A stack of three layers of electrons

Fermions with the Coulomb interaction fill parallel planes, each with density 1/(πr_s²) and a neutralizing background in that plane, with no tunnelling. In Hartree units, we bound the ground-state energy per particle, ε, for d = 15, 50 and 80.

Layer | Height z | Charge | r_s | Flavours | Principal masses
1 | 0 | −1 | 40 | 6 | 1, 4
2 | d | −1 | 60 | 1 | 0.5, 1
3 | 2d | −1 | 50 | 2 | 5

Bounds on ε are rounded outwards (lower ones down, upper ones up). Gaps and the trial's gain come from the printed numbers.

A layer with ν flavours has kinetic energy at least t = 1/(ν m r_s²), and its Fermi sea has the exchange energy −8/(3π√ν r_s), with m the masses' geometric mean and exchange reduced by the ellipse. From above, each layer is independently a sea, a polarized sea or a crystal (a polarized determinant of Gaussians on a triangular lattice). Let x be its share of the particles.

Layer | Share x | t | Exchange | Best state | Kinetic | Potential
1 | 225/469 | 0.0000521 | −0.00841 | crystal | 0.00149 | −0.02627
2 | 100/469 | 0.000393 | −0.0140 | crystal | 0.00137 | −0.01735
3 | 144/469 | 0.0000400 | −0.0120 | crystal | 0.000577 | −0.02155
So Σxt = 0.00012 and ε ≤ −0.0217.

From below (Onsager, Lieb–Narnhofer), smear each charge of layer i, and its background, over a ball of radius Rᵢ, and let zᵢⱼ be the layers' distances. By Newton's theorem that can only lower repulsion. The smeared energy is positive, once the self-energies 3x/(5R) are added. A sheet's potential is −2πn|z|, so unsmearing the backgrounds costs xᵢ⟨|zᵢⱼ + h − h′| − zᵢⱼ⟩/r_s,j² for each ordered pair of layers, h and h′ being heights in their balls. Within a layer that's 18xR/(35r_s²). For hollow shells 3/5 and 18/35 become 1/2 and 2/3.

d = 15 | 1 | 2 | 3
R | 34 | 33 | 36
R/r_s | 0.85 | 0.55 | 0.72
self-energy | 0.00847 | 0.00388 | 0.00512
own background | 0.00524 | 0.00101 | 0.00227
The overlap 1–2 (34 + 33 > 15) costs 0.00163, 2–3 (33 + 36 > 15) costs 0.00111 and 1–3 (34 + 36 > 30) costs 0.00064. So ε ≥ 0.00012 − 0.01747 − 0.00852 − 0.00338, which certifies −0.0293.

d = 50 | 1 | 2 | 3
R | 41 | 48 | 50
R/r_s | 1.0 | 0.80 | 1.0
self-energy | 0.00702 | 0.00267 | 0.00368
own background | 0.00632 | 0.00146 | 0.00316
The overlap 2–3 (48 + 50 > 50) costs 0.00020 and 1–2 (41 + 48 > 50) costs 0.00017. So ε ≥ 0.00012 − 0.01337 − 0.01094 − 0.00037, which certifies −0.0246.

d = 80 | 1 | 2 | 3
R | 43 | 61 | 53
R/r_s | 1.1 | 1.0 | 1.1
self-energy | 0.00669 | 0.00210 | 0.00348
own background | 0.00663 | 0.00186 | 0.00335
The overlap 2–3 (61 + 53 > 80) costs 0.00002. The remaining overlap 1–2 costs less than 0.00001. So ε ≥ 0.00012 − 0.01227 − 0.01184 − 0.00003, which certifies −0.0241.

ε ≥ | d = 15 | d = 50 | d = 80
equal shells | −0.0307 (R = 27) | −0.0257 (R = 36) | −0.0253 (R = 39)
unequal shells | −0.0307 | −0.0256 | −0.0250
unequal balls | −0.0293 | −0.0246 | −0.0241
best gap/0.0218, the trial's gain over Σxt | 35% | 13% | 11%